A lower bound worked in full for HAlCH with its H1–C–Al–H2 dihedral at 150°, (3e, 3o)

The model geometry is planar Cs, with these bond lengths in Å: Al–C 1.84; C–H1 1.10; Al–H2 1.59. Angles: H1–C–Al 145°, H2–Al–C 132°. Dihedral: H1–C–Al–H2 180°. From there the two halves turn rigidly about Al–C, until the dihedral H1–C–Al–H2 is 150°. H is the Coulomb Hamiltonian of 3 electrons in the 3 natural orbitals of a doublet CASSCF/cc-pVDZ solution, with 9 inner orbitals kept full.

Orbitals (main atomic weights):
1: π(Al–C); C 2p 45%, Al 3p 35%
2: C 2p
3: π*(Al–C); C 2p 50%, Al 3p 30%

With E_pq = Σ_σ a†_pσ a_qσ, and leaving out the constant energy of the nuclei and inner orbitals, H = Σ h_pq E_pq + ½ Σ (pq|rs)(E_pq E_rs − δ_qr E_ps). The integrals below, rounded to whole millihartrees (mEh), define this finite model, whose lower bounds say nothing about the continuum. Those not related to them by permutation symmetry are zero.
h₁₁ = −964, h₂₂ = −1062, h₃₃ = −830, h₁₂ = 7, h₁₃ = 174, h₂₃ = 1
(11|11) = 346, (22|22) = 496, (33|33) = 353, (11|22) = 348, (11|33) = 342, (22|33) = 344
(12|12) = 17, (13|13) = 127, (23|23) = 13
(11|12) = −2, (11|13) = −49, (12|13) = 3, (12|22) = −5, (12|23) = −12, (12|33) = −1, (13|22) = −125, (13|23) = 1, (13|33) = −41, (22|23) = −2

Enclose its lowest doublet energy E by a trial state and a certificate short enough to check.

Energy bounds are rounded outwards (lower ones down, upper ones up), and floors on eigenvalues and the certificate's constant are rounded down. Gaps come from the printed energies.

The determinant Φ with occupations |210⟩ has E₀ = 2h₁₁ + h₂₂ + (11|11) + 2(11|22) − (12|12) = −1965. These orthogonal functions have its spin:
E₃₁²Φ/2, with coupling to Φ (13|13) = 127, lies −2h₁₁ + 2h₃₃ − (11|11) + (33|33) − 2(11|22) + 2(22|33) + (12|12) − (23|23) = 271 above it
E₂₁E₃₂Φ, with squared norm 2 and coupling to Φ −h₁₃ − (11|13) + 2(12|23) − (13|22) = −24
On Φ and these, H − E₀ has the lower triangle [0; 127, 271; −24, 4, 180]. The coefficients 1, −0.39, 0.09 give E ≤ −1965 − 60.9837/1.1683 ≤ −2017.19. Full CI, which is numerically exact, gives E ≤ −2019.543, so the correlation energy E₀ − E is 54.543 mEh.

On 3 electrons, H is a sum over pairs of K = (h + h′)/2 + v, where h and h′ act on the pair's two electrons and v is their repulsion. A doublet has on average 1.5 singlet and 1.5 triplet pairs. Each costs at least K's lowest eigenvalue for its spin (the D condition). The normalized pair 11 has 2×(−964)/2 + 346 = −618.0, and 12 has (−964 − 1062)/2 + 348 ± 17. Here are K's blocks, as rounded lower triangles, each with a floor on its eigenvalues that was proved by exact elimination.
Singlet 11, 12, 13, 22, 23, 33: [−618.0; 2.1, −648.0; 53.7, 3.5, −428.0; 17.0, −2.1, −17.0, −566.0; 4.2, −50.0, 3.5, −2.1, −589.0; 127.0, 1.4, 65.1, 13.0, 0.7, −477.0] ≥ −694.6
Triplet 12, 13, 23: [−682.0; −2.5, −682.0; 26.0, 1.5, −615.0] ≥ −691.8
So E ≥ −1.5×694.6 − 1.5×691.8 = −2079.6, a gap of 110% of the correlation energy.

Holes give the Q condition. The full shell has the Fock elements F₁₁ = −964 + 346 + 2×348 − 17 + 2×342 − 127 = 618, F₂₂ = −1062 + 496 + 2×348 − 17 + 2×344 − 13 = 788, F₃₃ = −830 + 353 + 2×342 − 127 + 2×344 − 13 = 755, F₁₂ = −3, F₁₃ = −154 and F₂₃ = −4, and the energy tr(h + F) = −695. Its 3 holes have −F for h and the same repulsion, and form 1.5 singlet and 1.5 triplet pairs.
Singlet 11, 12, 13, 22, 23, 33: [−272.0; −0.7, −338.0; 39.6, 5.0, −217.5; 17.0, −4.9, −17.0, −292.0; 4.2, −60.0, 1.5, 0, −414.5; 127.0, 1.4, 50.9, 13.0, 2.8, −402.0] ≥ −481.9
Triplet 12, 13, 23: [−372.0; −1.0, −471.5; 36.0, −0.5, −440.5] ≥ −471.6
So E ≥ −695 − 1.5×481.9 − 1.5×471.6 ≥ −2125.3, a gap of 194%.

Subtracting squares first does better. Let γ_pq = ⟨E_pq⟩ and Γ_pq,rs = Σ_στ ⟨a†_pσ a†_qτ a_sτ a_rσ⟩ = Γ_qp,sr = Γ_rs,pq in a real state, so that ⟨H⟩ = Σ h_pq γ_pq + ½ Σ (pr|qs) Γ_pq,rs. ‖B‖² is ⟨B†B⟩ summed over any spin components, P†_pq = a†_p↑a†_q↓ + a†_q↑a†_p↓ (one term if p = q), and σ_pq = a†_p σ a_q with Pauli's matrices.
s₁ = ‖P†₁₁ + 0.85P†₁₃ + 0.43P†₃₃ + 0.02P†₁₂‖² = 2.6307 − 1.7229γ₁₁ − 0.0004γ₂₂ − 0.9074γ₃₃ − 0.04γ₁₂ − 2.431γ₁₃ − 0.034γ₂₃ + 0.5Γ₁₁,₁₁ + 0.0004Γ₁₂,₁₂ + 0.0004Γ₁₂,₂₁ + 0.7225Γ₁₃,₁₃ + 0.7225Γ₁₃,₃₁ + 0.09245Γ₃₃,₃₃ + 0.04Γ₁₁,₁₂ + 1.7Γ₁₁,₁₃ + 0.43Γ₁₁,₃₃ + 0.034Γ₁₂,₁₃ + 0.034Γ₁₂,₃₁ + 0.0172Γ₁₂,₃₃ + 0.731Γ₁₃,₃₃
s₂ = ‖σ₁₃ − 0.39σ₃₁ + 0.16σ₂₂ − 0.02σ₂₁‖² = 0.4575γ₁₁ + 0.0768γ₂₂ + 3γ₃₃ − 0.0192γ₁₂ − 0.0008Γ₁₂,₁₂ − 0.0004Γ₁₂,₂₁ − 2.3042Γ₁₃,₁₃ − 1.1521Γ₁₃,₃₁ − 0.0768Γ₂₂,₂₂ + 0.12Γ₁₁,₂₃ + 2.34Γ₁₁,₃₃ − 0.0312Γ₁₂,₁₃ + 0.0192Γ₁₂,₂₂ − 0.3904Γ₁₂,₂₃ − 0.0156Γ₁₂,₃₁ − 0.1952Γ₁₂,₃₂
s₃ = ‖P†₂₂ − 0.29P†₁₂ + 0.16P†₂₃‖² = 1.2194 − 0.0841γ₁₁ − 1.1097γ₂₂ − 0.0256γ₃₃ + 0.58γ₁₂ + 0.0928γ₁₃ − 0.32γ₂₃ + 0.0841Γ₁₂,₁₂ + 0.0841Γ₁₂,₂₁ + 0.5Γ₂₂,₂₂ + 0.0256Γ₂₃,₂₃ + 0.0256Γ₂₃,₃₂ − 0.58Γ₁₂,₂₂ − 0.0928Γ₁₂,₂₃ − 0.0928Γ₁₂,₃₂ + 0.32Γ₂₂,₂₃
s₄ = ‖P†₂₂ + 0.68P†₁₁ + 0.29P†₃₃‖² = 1.5465 − 0.4624γ₁₁ − γ₂₂ − 0.0841γ₃₃ + 0.2312Γ₁₁,₁₁ + 0.5Γ₂₂,₂₂ + 0.04205Γ₃₃,₃₃ + 0.68Γ₁₁,₂₂ + 0.1972Γ₁₁,₃₃ + 0.29Γ₂₂,₃₃
s₅ = ‖P†₁₂ − 0.46P†₂₃ + 0.36P†₂₂‖² = 2.5528 − γ₁₁ − 1.3412γ₂₂ − 0.2116γ₃₃ − 0.72γ₁₂ + 0.92γ₁₃ + 0.3312γ₂₃ + Γ₁₂,₁₂ + Γ₁₂,₂₁ + 0.0648Γ₂₂,₂₂ + 0.2116Γ₂₃,₂₃ + 0.2116Γ₂₃,₃₂ + 0.72Γ₁₂,₂₂ − 0.92Γ₁₂,₂₃ − 0.92Γ₁₂,₃₂ − 0.3312Γ₂₂,₂₃
s₆ = ‖P†₁₃ − 0.73P†₁₁ − 0.29P†₃₃ + 0.17P†₁₂‖² = 2.6748 − 1.5618γ₁₁ − 0.0289γ₂₂ − 1.0841γ₃₃ + 0.2482γ₁₂ + 2.04γ₁₃ − 0.34γ₂₃ + 0.26645Γ₁₁,₁₁ + 0.0289Γ₁₂,₁₂ + 0.0289Γ₁₂,₂₁ + Γ₁₃,₁₃ + Γ₁₃,₃₁ + 0.04205Γ₃₃,₃₃ − 0.2482Γ₁₁,₁₂ − 1.46Γ₁₁,₁₃ + 0.2117Γ₁₁,₃₃ + 0.34Γ₁₂,₁₃ + 0.34Γ₁₂,₃₁ − 0.0986Γ₁₂,₃₃ − 0.58Γ₁₃,₃₃

In ⟨H⟩ − 60s₁ − 25.1s₂ − 19.7s₃ − 21.1s₄ − 8.2s₅ − 11s₆, these coefficients change:
constant: −2.6307×60 − 1.2194×19.7 − 1.5465×21.1 − 2.5528×8.2 − 2.6748×11 ≥ −264.86
γ₁₁: −964 + 1.7229×60 − 0.4575×25.1 + 0.0841×19.7 + 0.4624×21.1 + 8.2 + 1.5618×11 ≈ −835.32
γ₂₂: −1062 + 0.0004×60 − 0.0768×25.1 + 1.1097×19.7 + 21.1 + 1.3412×8.2 + 0.0289×11 ≈ −1009.63
γ₃₃: −830 + 0.9074×60 − 3×25.1 + 0.0256×19.7 + 0.0841×21.1 + 0.2116×8.2 + 1.0841×11 ≈ −834.92
γ₁₂: 14 + 0.04×60 + 0.0192×25.1 − 0.58×19.7 + 0.72×8.2 − 0.2482×11 ≈ 8.63
γ₁₃: 348 + 2.431×60 − 0.0928×19.7 − 0.92×8.2 − 2.04×11 ≈ 462.05
γ₂₃: 2 + 0.034×60 + 0.32×19.7 − 0.3312×8.2 + 0.34×11 ≈ 11.37
Γ₁₁,₁₁: 173 − 0.5×60 − 0.2312×21.1 − 0.26645×11 ≈ 135.19
Γ₁₂,₁₂: 348 − 0.0004×60 + 0.0008×25.1 − 0.0841×19.7 − 8.2 − 0.0289×11 ≈ 337.82
Γ₁₂,₂₁: 17 − 0.0004×60 + 0.0004×25.1 − 0.0841×19.7 − 8.2 − 0.0289×11 ≈ 6.81
Γ₁₃,₁₃: 342 − 0.7225×60 + 2.3042×25.1 − 11 ≈ 345.49
Γ₁₃,₃₁: 127 − 0.7225×60 + 1.1521×25.1 − 11 ≈ 101.57
Γ₂₂,₂₂: 248 + 0.0768×25.1 − 0.5×19.7 − 0.5×21.1 − 0.0648×8.2 ≈ 229
Γ₂₃,₂₃: 344 − 0.0256×19.7 − 0.2116×8.2 ≈ 341.76
Γ₂₃,₃₂: 13 − 0.0256×19.7 − 0.2116×8.2 ≈ 10.76
Γ₃₃,₃₃: 176.5 − 0.09245×60 − 0.04205×21.1 − 0.04205×11 ≈ 169.6
Γ₁₁,₁₂: −4 − 0.04×60 + 0.2482×11 ≈ −3.67
Γ₁₁,₁₃: −98 − 1.7×60 + 1.46×11 = −183.94
Γ₁₁,₂₂: 17 − 0.68×21.1 ≈ 2.65
Γ₁₁,₂₃: 6 − 0.12×25.1 ≈ 2.99
Γ₁₁,₃₃: 127 − 0.43×60 − 2.34×25.1 − 0.1972×21.1 − 0.2117×11 ≈ 35.98
Γ₁₂,₁₃: −0.034×60 + 0.0312×25.1 − 0.34×11 ≈ −5
Γ₁₂,₂₂: −10 − 0.0192×25.1 + 0.58×19.7 − 0.72×8.2 ≈ −4.96
Γ₁₂,₂₃: −24 + 0.3904×25.1 + 0.0928×19.7 + 0.92×8.2 ≈ −4.83
Γ₁₂,₃₁: 6 − 0.034×60 + 0.0156×25.1 − 0.34×11 ≈ 0.61
Γ₁₂,₃₂: −250 + 0.1952×25.1 + 0.0928×19.7 + 0.92×8.2 ≈ −235.73
Γ₁₂,₃₃: 2 − 0.0172×60 + 0.0986×11 ≈ 2.05
Γ₁₃,₃₃: −82 − 0.731×60 + 0.58×11 = −119.48
Γ₂₂,₂₃: −4 − 0.32×19.7 + 0.3312×8.2 ≈ −7.59
Γ₂₂,₃₃: 13 − 0.29×21.1 ≈ 6.88
Sharing each, unrounded, among its equal moments gives new integrals, and a new K.
Singlet 11, 12, 13, 22, 23, 33: [−564.93; 0.46, −577.84; 33.29, 0.65, −388.06; 2.65, −0.46, −16.97, −551.63; 2.11, −4.77, 2.16, −1.35, −569.75; 35.98, 1.45, 78.87, 6.88, 4.02, −495.71] ≥ −580.28
Triplet 12, 13, 23: [−591.46; 0.04, −591.20; −0.06, 0.16, −591.27] ≥ −591.51
So E ≥ −264.86 − 1.5×580.28 − 1.5×591.51 ≥ −2022.55, a gap of 5.5%, and with the short trial state −2022.55 ≤ E ≤ −2017.19.

What each square buys, with the weights optimized afresh each time:
square | E ≥ with those up to it | E ≥ with all but it
s₁ | −2050.3 | −2070.7
s₂ | −2032.2 | −2033.0
s₃ | −2028.1 | −2028.2
s₄ | −2025.9 | −2027.3
s₅ | −2025.1 | −2025.4
s₆ | −2022.5 | −2025.1

A semidefinite program over all squares of aa, a†a† and a†a (DQG) certifies −2022.17 (a gap of 4.8%, in 0.01 s). Adding T1 and T2′, the sums of two squares of cubic operators whose three-electron terms cancel, gives −2019.544 (exact but for rounding).